A moment hierarchy for spins 5/2 on a ring of 11

All 11 sites have spin s = 5/2. H = Σ J Sᵢ·Sⱼ over 11 bonds:
J = 1 on 1–2, 1–11, 2–3, 3–4, 4–5, 5–6, 6–7, 7–8, 8–9, 9–10, 10–11
It has 3.6×10⁸ states and 22 site symmetries. Enclose its ground-state energy E₀.

Bounds are rounded outwards (lower ones down, upper ones up), and μ is rounded up. Gaps and percentages come from the printed bounds.

Luttinger–Tisza. The matrix J has det(x − J) = (x − 2)(x⁵ + x⁴ − 4x³ − 3x² + 3x + 1)². Its lowest eigenvalue is about −1.9190 (2-fold), so J + μ ⪰ 0 for μ = 1.919. Then H + ½Σ μSᵢ² is a sum of squares, and E₀ ≥ −½Σ μ s(s+1) = −½(11×1.919×8.75) ≥ −92.352. With s² instead, unentangled states have ⟨H⟩ ≥ −65.966.

Or split H into solvable pieces and their symmetry images, and add up the minima. S(A) sums the spins on the sites A:
  0.5 S₁·S(2,11) ≥ −0.5×(5/2)×(5 + 1) = −7.5 [11 images]
Pairs in several pieces get their full J: 2×0.5 = 1 on 1–2 (and pairs equivalent by symmetry). So E₀ ≥ −11×7.5 = −82.5. Luttinger–Tisza's optimum would make 0.5 S₁·S(2,11) ≈ −8.40, below its minimum.

From above, couple spins of sizes a and b to c (a ⊗ b → c), step by step. In a coupled state Sᵢ acts as gᵢS(A) (projection theorem), with g = 1 at first. Joining A to B adds the energy K times the product S(A)·S(B), where K = Σ J gᵢgⱼ over the bonds between them:
  Align S(1,10) to 5: g = 1/2.
  Align S(2,4) to 5: g = 1/2.
  Align S(7,9) to 5: g = 1/2.
  S(2,4) with S₃, 5 ⊗ 5/2 → 5/2: product (8.75 − 30 − 8.75)/2 = −15, K = 2×1×(1/2) = 1, energy −15; g scales by (30 − 15)/8.75 = 12/7 and −5/7.
  S(2,3,4) with S₆, 5/2 ⊗ 5/2 → 5: product (30 − 8.75 − 8.75)/2 = 6.25, K = 0, energy 0; g scales by 1/2 and 1/2.
  S(2,3,4,6) with S₅, 5 ⊗ 5/2 → 5/2: product (8.75 − 30 − 8.75)/2 = −15, K = 1×(3/7) + 1×(1/2) = 13/14, energy −195/14; g scales by (30 − 15)/8.75 = 12/7 and −5/7.
  S(1,10) with S₁₁, 5 ⊗ 5/2 → 5/2: product (8.75 − 30 − 8.75)/2 = −15, K = 2×1×(1/2) = 1, energy −15; g scales by (30 − 15)/8.75 = 12/7 and −5/7.
  S(1,10,11) with S(2…6), 5/2 ⊗ 5/2 → 3: product (12 − 8.75 − 8.75)/2 = −2.75, K = 1×(36/49)×(6/7) = 216/343, energy −594/343; g scales by 1/2 and 1/2.
  S(1…6,10,11) with S₈, 3 ⊗ 5/2 → 11/2: product (35.75 − 12 − 8.75)/2 = 7.5, K = 0, energy 0; g scales by (12 + 7.5)/35.75 = 6/11 and 5/11.
  S(1…6,8,10,11) with S(7,9), 11/2 ⊗ 5 → 1/2: product (0.75 − 35.75 − 30)/2 = −32.5, K = 2×1×(18/77)×(1/2) + 2×1×(5/11)×(1/2) = 53/77, energy −3445/154.
So E₀ ≤ −2×15 − 195/14 − 594/343 − 3445/154 < −68.030, with S = 1/2.

Matrix-product states of spin 1/2 keeping 10, 30, 100 and 300 multiplets (6 s) certify E₀ ≤ −77.023, −77.215, −77.220 and −77.220. From below, minimize ⟨H⟩ over moments that obey ⟨O†O⟩ ≥ 0 for O in a growing span of operators, and two commutator conditions that any ground state meets. Quadratics are Sᵢ·Sⱼ, Sᵢ×Sⱼ and the symmetric traceless tensors SᵢᵃSⱼᵇ (also with i = j). Gaps are relative to the best trial energy, −77.220:
  the identity and the 11 spins, which is Luttinger–Tisza with the best μ (5 moments, <0.1 s): E₀ ≥ −92.352, gap 20%
  + quadratics on the 11 bonds (28 moments, <0.1 s): E₀ ≥ −78.754, gap 2.0%
  + quadratics on 22 pairs within distance 2 (55 moments, <0.1 s): E₀ ≥ −78.582, gap 1.8%
  + quadratics on all 55 pairs (95 moments, 0.1 s): E₀ ≥ −77.927, gap 0.92%
  + ⟨[H, Sᵢ·Sⱼ×Sₖ]⟩ = 0 (95 moments, <0.1 s): E₀ ≥ −77.915, gap 0.90%
  + ⟨[O†, [H, O]]⟩ ≥ 0 (95 moments, 0.2 s): E₀ ≥ −77.865, gap 0.84%
  + Sᵢ(Sⱼ·Sₖ) and Sᵢ·Sⱼ×Sₖ on connected sites (175 moments, 0.2 s): E₀ ≥ −77.611, gap 0.51%
So −7.0556 ≤ E₀/11 ≤ −7.0200. Entanglement gains at least −65.966 + 77.22 = 11.254, and the enclosure's width, 0.391, is 3.5% of that.

The quadratics gain 14.425 in reaching −77.927. That bound falls to −78.804 (6% of the gain lost) without Sᵢ·Sⱼ, falls to −88.781 (75% of the gain lost) without Sᵢ×Sⱼ and falls to −77.934 (under 1% of the gain lost) without the tensors.

Uncertified mean ⟨Sᵢ·Sⱼ⟩ in the last relaxation (trial state in brackets):
  distance 1: −7.06 (−7.02) on 11 pairs like 1–2
  distance 2: 4.87 (4.86) on 11 pairs like 1–3
  distance 3: −3.60 (−3.58) on 11 pairs like 1–4
  distance 4: 2.14 (2.12) on 11 pairs like 1–5
  distance 5: −0.74 (−0.73) on 11 pairs like 1–6
The pieces' gap of 6.8% arises as the trial state's unrounded correlations give 0.5 S₁·S(2,11) ≈ −7.02 against −7.5.

With ⟨H⟩ at most the trial energy, quadratics and commutators certify that in any ground state ⟨Sᵢ·Sⱼ⟩, averaged over the 11 pairs like 1–3, is in [4.64, 5.03], out of [−8.75, 6.25]. Likewise S(S+1) ≤ 3.9, so the total spin is at most 3/2.